Three lower bounds compared for a well between two plateaus

(a) A particle on the line has H = −d²/dx² + V with V = 8 tanh⁴x + (1/2) tanh²x − 9 tanh x (ħ²/2m = 1). E₀ is its lowest energy. Bound E₀ by a solvable potential, by a factorization and by Temple's inequality.
(b) As in (a), with V = 20 tanh⁴x + (1/2) tanh²x − 9 tanh x.

Bounds are rounded outwards (lower ones down, upper ones up), and energy variances are rounded up. Gaps, percentages and ratios of misses come from the rounded numbers as printed.

(a) Put t = tanh x ∈ (−1, 1), so that t′ = 1 − t² and V = 8t⁴ + t²/2 − 9t, which tends to 35/2 on the left and −1/2 on the right.

The Rosen–Morse potential V₀ = 88t²/9 − 80t/9 has levels eₙ = 88/9 − (8/3 − n)² − (1600/81)/(8/3 − n)² while 8/3 − n > 2√10/3, and a continuum from 8/9. Since
  V − V₀ + 14/5 = 8t⁴ − 167t²/18 − t/9 + 14/5 = 8(t² − 7/12)² + (1/18)(t − 1)² + 1/45 ≥ 0
min–max gives E₀ ≥ −1/9 − 14/5 = −131/45.

For real W(x), integrating ‖ψ′ + Wψ‖² by parts gives H = A†A + U, with A = d/dx + W and U = V + W′ − W². As A†A ≥ 0, E₀ ≥ inf U, and a number lies under U if the difference can be written with no negative term. With W = kt² + bt + a, U = (8 − k²)t⁴ − (2bk + 2k)t³ + (−2ak − b² − b + 1/2)t² + (−2ab + 2k − 9)t + b − a², and inf U is largest near a = −1.77, b = 1.05 and k = 2.00. For W = 2t² + t − 7/4,
  W′ = −4t³ − t² + 4t + 1 and W² = 4t⁴ + 4t³ − 6t² − 7t/2 + 49/16
  U = 4t⁴ − 8t³ + 11t²/2 − 3t/2 − 33/16
  U + 141/64 = 4t⁴ − 8t³ + 11t²/2 − 3t/2 + 9/64 = 4(t − 1/4)²(t − 3/4)² ≥ 0
so E₀ ≥ −141/64 > −2.204.

Let E₁ be the bottom of the rest of the spectrum. The Rosen–Morse potential V₀ = 130t²/9 − 80t/9 has levels eₙ = 130/9 − (10/3 − n)² − (1600/81)/(10/3 − n)² while 10/3 − n > 2√10/3, and a continuum from 50/9. Since
  V − V₀ + 31/5 = 8t⁴ − 251t²/18 − t/9 + 31/5 = 8(t² − 7/8)² + (1/18)(t − 1)² + 7/360 ≥ 0
min–max gives E₁ ≥ 2369/441 − 31/5 = −1826/2205 > −5/6. If E₁ ≥ ρ, then (H − E₀)(H − ρ) ≥ 0, so a state of mean energy η < ρ and variance σ² gives Temple's bounds η − σ²/(ρ − η) ≤ E₀ ≤ η.

For ψ = φ = e^(5x/2) (sech x)^(7/2), (H + 11/4)ψ = (8t⁴ − 61t²/4 + 17t/2)φ. Averaging over the normalized φ², (n + 7)⟨tⁿ⁺¹⟩ = n⟨tⁿ⁻¹⟩ + 5⟨tⁿ⟩, so ⟨t⟩ = 5/7, ⟨t²⟩ = 4/7, ⟨t³⟩ = 10/21, ⟨t⁴⟩ = 43/105, ⟨t⁵⟩ = 83/231, ⟨t⁶⟩ = 74/231 and ⟨t⁸⟩ = 113/429. Then
  (ψ, (H + 11/4)ψ) = ⟨8t⁴ − 61t²/4 + 17t/2⟩ = 344/105 − 61/7 + 85/14 = 19/30
  ‖(H + 11/4)ψ‖² = ⟨64t⁸ − 244t⁶ + 136t⁵ + 3721t⁴/16 − 1037t³/4 + 289t²/4⟩ = 7232/429 − 18056/231 + 11288/231 + 160003/1680 − 5185/42 + 289/7 = 151909/240240
so η = −11/4 + 19/30 = −127/60 and σ² = 151909/240240 − (19/30)² < 0.232. Thus E₀ ≥ −127/60 − 0.232/(−5/6 + 127/60) > −2.298.

So −2.204 ≤ E₀ ≤ −2.116, a gap of 5.4% of the binding energy (1.64 below the continuum at −1/2). Numerically (uncertified) E₀ ≈ −2.1427. On the same scale the lower bounds −2.912, −2.204 and −2.298 miss it by 47%, 3.7% and 9.5%, and the upper by 1.6%. Here the factorization comes 0.1553/0.0613 ≈ 2.5 times closer than Temple's inequality.

(b) Put t = tanh x ∈ (−1, 1), so that t′ = 1 − t² and V = 20t⁴ + t²/2 − 9t, which tends to 59/2 on the left and 23/2 on the right.

The Rosen–Morse potential V₀ = 12t² − 9t has levels eₙ = 12 − (3 − n)² − (81/4)/(3 − n)² while 3 − n > 3√2/2, and a continuum from 3. Since
  V − V₀ + 5/3 = 20t⁴ − 23t²/2 + 5/3 = 20(t² − 23/80)² + 13/960 ≥ 0
min–max gives E₀ ≥ 3/4 − 5/3 = −11/12.

With W = kt² + bt + a, U = (20 − k²)t⁴ − (2bk + 2k)t³ + (−2ak − b² − b + 1/2)t² + (−2ab + 2k − 9)t + b − a², and inf U is largest near a = −1.29, b = 1.70 and k = 2.66. For W = 8t²/3 + 11t/6 − 4/3,
  W′ = −16t³/3 − 11t²/6 + 16t/3 + 11/6 and W² = 64t⁴/9 + 88t³/9 − 15t²/4 − 44t/9 + 16/9
  U = 116t⁴/9 − 136t³/9 + 29t²/12 + 11t/9 + 1/18
  U + 1/25 = (116/9)(t² − 17t/29 − 1/12)² + (425/3132)(t − 58/425)² + 97/27540 ≥ 0
so E₀ ≥ −1/25 = −0.04.

The Rosen–Morse potential V₀ = 20t² − 8t has levels eₙ = 20 − (4 − n)² − 16/(4 − n)² while 4 − n > 2, and a continuum from 12. Since
  V − V₀ + 11/2 = 20t⁴ − 39t²/2 − t + 11/2 = 20(t² − 1/2)² + (1/2)(1 − t)² ≥ 0
min–max gives E₁ ≥ 83/9 − 11/2 = 67/18 > 7/2.

For ψ = φ = e^(3x/2) sech⁴x, (H − 7/4)ψ = (20t⁴ − 39t²/2 + 3t)φ. Averaging over the normalized φ², (n + 8)⟨tⁿ⁺¹⟩ = n⟨tⁿ⁻¹⟩ + 3⟨tⁿ⟩, so ⟨t⟩ = 3/8, ⟨t²⟩ = 17/72, ⟨t³⟩ = 7/48, ⟨t⁴⟩ = 5/48, ⟨t⁵⟩ = 43/576, ⟨t⁶⟩ = 11/192 and ⟨t⁸⟩ = 41/1152. Then
  (ψ, (H − 7/4)ψ) = ⟨20t⁴ − 39t²/2 + 3t⟩ = 25/12 − 221/48 + 9/8 = −67/48
  ‖(H − 7/4)ψ‖² = ⟨400t⁸ − 780t⁶ + 120t⁵ + 1521t⁴/4 − 117t³ + 9t²⟩ = 1025/72 − 715/16 + 215/24 + 2535/64 − 273/16 + 17/8 = 1831/576
so η = 7/4 − 67/48 = 17/48 and σ² = 1831/576 − (67/48)² = 315/256. Thus E₀ ≥ 17/48 − (315/256)/(7/2 − 17/48) = −67/1812 > −0.037.

So −0.037 ≤ E₀ ≤ 0.355, a gap of 11% of the zero-point energy (3.42). Numerically (uncertified) E₀ ≈ 0.2784. On the same scale the lower bounds −0.917, −0.040 and −0.037 miss it by 35%, 9.3% and 9.2%, and the upper by 2.2%.